Freezing one spin at a time: a lower bound for pentalene in the Hubbard model

The molecule is C₈H₆, with the SMILES C1=CC2=CC=CC2=C1. Its eight carbons, numbered in that order, have one π orbital each, and the nine bonds are 1–2–…–8, 1–8 and 3–7. The Hamiltonian is H = −Σ tᵢⱼhᵢⱼ + U Σ nᵢ↑nᵢ↓, where hᵢⱼ = Σσ (c†ᵢσ cⱼσ + h.c.) hops along a bond. The hopping tᵢⱼ is 0.9 on 3–7, and 1 on the other bonds, with U = 3.

We bound E₀, the lowest energy of this finite lattice model with eight π electrons, from below using only 8×8 matrices.

Bounds are rounded outwards (lower ones down, upper ones up), unless marked “about”. Gaps and percentages come from the printed numbers.

The Hückel levels are −2.299, −1.414, −1.034, −0.428, 0, 1.414, 1.828 and 1.934, so eight free electrons close a shell below a gap of 0.428. Minimizing the one-body part and the interaction separately gives about −10.35. From above, the best determinant found, which breaks spin symmetry with |n↑ − n↓| up to 0.64, gives −4.876 and a Lanczos vector of spin 0 over 4900 determinants gives E₀ ≤ −5.625, a correlation energy of 0.749.

Every multiplet has a state with four electrons of each spin. Write H = H↑ + H↓, where H↑ has the up spins' one-body terms and half of the interaction. The down electrons don't move in H↑ (a Falicov–Kimball model), so its minimum is found by freezing them on four atoms, raising those by 1.5, and filling the lowest four levels. H↓ has the same minimum. There are 70 patterns, in 22 symmetry classes, and all were bounded in interval arithmetic in <0.01 s. These are the lowest eight and the highest two. A bond is cut if just one of its ends holds a frozen electron.

frozen on | equivalent patterns | bonds cut | moving electrons there | energy ≥
{2, 4, 6, 8} | 1 | 8 | 0.95 | −3.2644
{1, 3, 5, 7} | 1 | 8 | 0.83 | −3.0775
{2, 4, 6, 7} | 4 | 7 | 1.04 | −3.0322
{1, 2, 4, 6} | 4 | 6 | 1.09 | −3.0253
{1, 3, 4, 6} | 4 | 7 | 0.98 | −2.9842
{1, 3, 5, 6} | 4 | 7 | 0.92 | −2.9076
{2, 3, 4, 6} | 4 | 5 | 1.25 | −2.8968
{1, 2, 4, 7} | 4 | 7 | 0.99 | −2.8888
{1, 2, 3, 5} | 4 | 5 | 1.17 | −2.6295
{2, 3, 4, 7} | 2 | 4 | 1.51 | −2.5702

With {2, 4, 6, 8} frozen, the filled levels are −1.808, −0.851, −0.360 and −0.246, and the next is 1.500. No pattern cuts more than its eight bonds. Before rounding, the filled levels add up to the table's first energy, so E₀ ≥ 2×(−3.2644) = −6.5288. That closes 81% of the distance from −10.35 to the upper bound and leaves 121% of the correlation energy.

Nothing yet makes the frozen and the moving electrons share one density, as the two spins do at Sᶻ = 0 in any multiplet. Adding Σ wᵢ(nᵢ↑ − nᵢ↓) to H↑ and subtracting it from H↓ leaves H unchanged, and keeps the halves mirror images. A moving electron now pays wᵢ and a frozen one −wᵢ. The table gives mean densities per spin and atom for the pattern above, each rounded on its own, and tuned values of w, with w₁ = 0.

equivalent atoms | frozen | moving | trial state | w
1, 5 | 0 | 0.77 | 0.49 | 0
2, 4, 6, 8 | 1 | 0.24 | 0.51 | −0.04
3, 7 | 0 | 0.75 | 0.49 | −0.02

lowest patterns now | bonds cut | filled levels' sum ≥ | Σw over the pattern | energy ≥
{1, 3, 5, 7} | 8 | −3.2131 | −0.04 | −3.1731
{2, 4, 6, 8} | 8 | −3.3326 | −0.16 | −3.1726
{1, 2, 4, 6} | 6 | −3.1111 | −0.12 | −2.9911
{1, 3, 4, 6} | 7 | −3.0795 | −0.1 | −2.9795
{1, 3, 5, 6} | 7 | −3.0301 | −0.06 | −2.9701
{2, 4, 6, 7} | 7 | −3.1088 | −0.14 | −2.9688

So E₀ ≥ 2×(−3.1731) = −6.3462, and the gap shrinks by 20%, to 96% of the correlation energy. For other U and electron numbers N the same steps give:

U | N | a lowest pattern at w = 0 | bonds cut | E₀ ≥ | with tuned w | E₀ ≤ (determinant)
−4 | 8 | {1, 3, 5, 7} | 8 | −21.667 | −21.533 | −19.896
0.5 | 8 | {2, 4, 6, 8} | 8 | −9.573 | −9.365 | −9.318
2 | 8 | {2, 4, 6, 8} | 8 | −7.582 | −7.341 | −6.335
4 | 8 | {2, 4, 6, 8} | 8 | −5.667 | −5.537 | −3.827
8 | 8 | {2, 4, 6, 8} | 8 | −3.539 | −3.508 | −1.980
16 | 8 | {2, 4, 6, 8} | 8 | −1.930 | −1.930 | −0.997
3 | 6 | {4, 5, 6} | 2 | −7.521 | −7.357 | −6.208
3 | 10 | {1, 2, 3, 5, 7} | 6 | −2.039 | −1.902 | −0.964